Free energy of the three-state Potts ferromagnet on the stacked honeycomb lattice with two types of bond

The infinite stacked honeycomb lattice has sites A and B in each cell (x,y,z). With a bare letter meaning cell 0, the bonds of type 1 are the translates of A–A(0,0,1), A–B, A–B(−1,0,0) and A–B(0,−1,0); those of type 2 are the translates of B–B(0,0,1). Each site has one of the colours a, b, c, and δᵢⱼ is 1 for equal colours and 0 otherwise. The Boltzmann weight has a factor (11/10)^δᵢⱼ for each bond of type 1 and 5^δᵢⱼ for each bond of type 2. Z sums these weights on a box of N sites with free boundaries. Bound p = lim (ln Z)/N, which is −βf per site.

Bounds are rounded outwards (lower ones down, upper ones up). Gaps and percentages come from the printed numbers.

Give the states a, b, c independent probabilities (3/10, 2/5, 3/10) on A; (1/15, 13/15, 1/15) on B. By Gibbs–Bogoliubov, p is at least any state's entropy plus its mean log weight, here 0.7870 + (3/4) ln(11/10) + (19/50) ln 5, so p ≥ 1.4700.

Order the sites by z, then y, then x, then letter, and write the weight as a product of one factor W per site, which depends on that site and on a few earlier ones, its shield. Summing over the last site turns its W into a number R(shield), and so on backwards, so each site multiplies Z by between min R and max R. Moving a positive factor from some sites in one W to their translates in another leaves p unchanged, and can make R more even. Each site is numbered 0, and its shield 1, 2, … is the first k of its list, but always includes those before the semicolon, with which it interacts.
A: B(−1,0,0), B(0,−1,0), A(0,0,−1); B(0,0,−1), B(1,−1,0), A(0,1,−1), A(1,0,−1), B(−1,1,−1), B(0,1,−1)
B: A, B(0,0,−1); B(1,−1,0), A(0,1,−1), A(1,0,−1), B(0,1,−1), B(1,0,−1), B(−1,1,−1), B(−1,0,0)
Shield states are listed up to permuting the colours.

With nothing moved, only the sites that interact with site 0 matter.
A: W = (11/10)^(δ₀₁ + δ₀₂ + δ₀₃), so R(aaa) = 1.331 + 2 = 3.331, R(aab) = R(aba) = R(abb) = 1.210 + 1.100 + 1 = 3.310, R(abc) = 3×1.100 = 3.300.
B: W = (11/10)^δ₀₁ · 5^δ₀₂, so R(aa) = 11/2 + 2 = 15/2, R(ab) = 11/10 + 5 + 1 = 71/10.
Hence, rounding outwards, 3.300 × 71/10 ≤ e^(2p) ≤ 3.331 × 15/2, and 1.577 ≤ p ≤ 1.610.

At k = 4, move factors from 1,2 of B to 0,4 of A.
A: W = (11/10)^(δ₀₁ + δ₀₂ + δ₀₃) · (18/17)^δ₀₄, so R(aaaa) = 1.4093 + 2 = 3.4093, R(aaab) = 1.3310 + 1.0588 + 1 = 3.3898, R(aaba) = R(abaa) = R(abbb) = 1.2812 + 1.1000 + 1 = 3.3812, R(aabb) = R(abab) = R(abba) = 1.2100 + 1.1647 + 1 = 3.3747, R(aabc) = R(abac) = R(abbc) = 1.2100 + 1.1000 + 1.0588 = 3.3688, R(abca) = R(abcb) = R(abcc) = 1.1647 + 2×1.1000 = 3.3647.
B: W = (11/10)^δ₀₁ · 5^δ₀₂ · (17/18)^δ₁₂, so R(aaaa) = R(aaab) = R(aaba) = R(aabb) = R(aabc) = 187/36 + 2×17/18 = 85/12, and otherwise R = 71/10.
Hence, rounding outwards, 3.3647 × 85/12 ≤ e^(2p) ≤ 3.4093 × 71/10, and 1.5855 ≤ p ≤ 1.5934.

Next, arbitrary moved factors are optimized for each side separately, the lower one by a local search. The upper bound is then the Markov entropy decomposition, which replaces the entropy per site by that of a site given its shield. Gaps are relative to Δ = p − 1.4304, the gain over uniformly random states, which is 0.158 at the midpoint of the best bounds.
k | shield states | p ≥ | p ≤ | gap/Δ | time
2 | 7 | 1.577 | 1.610 | 21% | 0.1 s
3 | 10 | 1.577 | 1.609 | 20% | 0.1 s
4 | 28 | 1.5866 | 1.5900 | 2.2% | 0.1 s
5 | 82 | 1.5869 | 1.5896 | 1.7% | 0.2 s
6 | 244 | 1.5870 | 1.5895 | 1.6% | 0.3 s
7 | 730 | 1.5872 | 1.5891 | 1.2% | 1 s
8 | 2,188 | 1.58754 | 1.58828 | 0.47% | 3 s
9 | 6,562 | 1.58771 | 1.58827 | 0.35% | 6 s

Adding B(0,0,−1) for A and A(0,1,−1) for B at k = 4 divides the gap by 9.4, while adding B(1,−1,0) for B at k = 3 removes 3.0% of it. The Bethe approximation, 1.58784, is not excluded by the bounds. At k = 6, the upper bound is 1.610 with nothing moved, no better with one-site factors, 1.5896 with pairs and 1.5895 with triples, as with all factors.

The local distribution that attains the k = 9 upper bound has, uncertified, ⟨δᵢⱼ⟩ = 0.360 on type 1 and ⟨δᵢⱼ⟩ = 0.715 on type 2, against 0.375 and 0.760 in the product state. With the weight 5^(δᵢⱼ) changed to w^(δᵢⱼ), w = 50/11 gives p ≤ 1.55466 and w = 11/2 gives p ≤ 1.62281. As p is convex in ln w, with slope (1/2)⟨δᵢⱼ⟩ on type 2, chords to p ≥ 1.58771 prove 0.693 ≤ ⟨δᵢⱼ⟩ ≤ 0.737, averaged over bonds of type 2.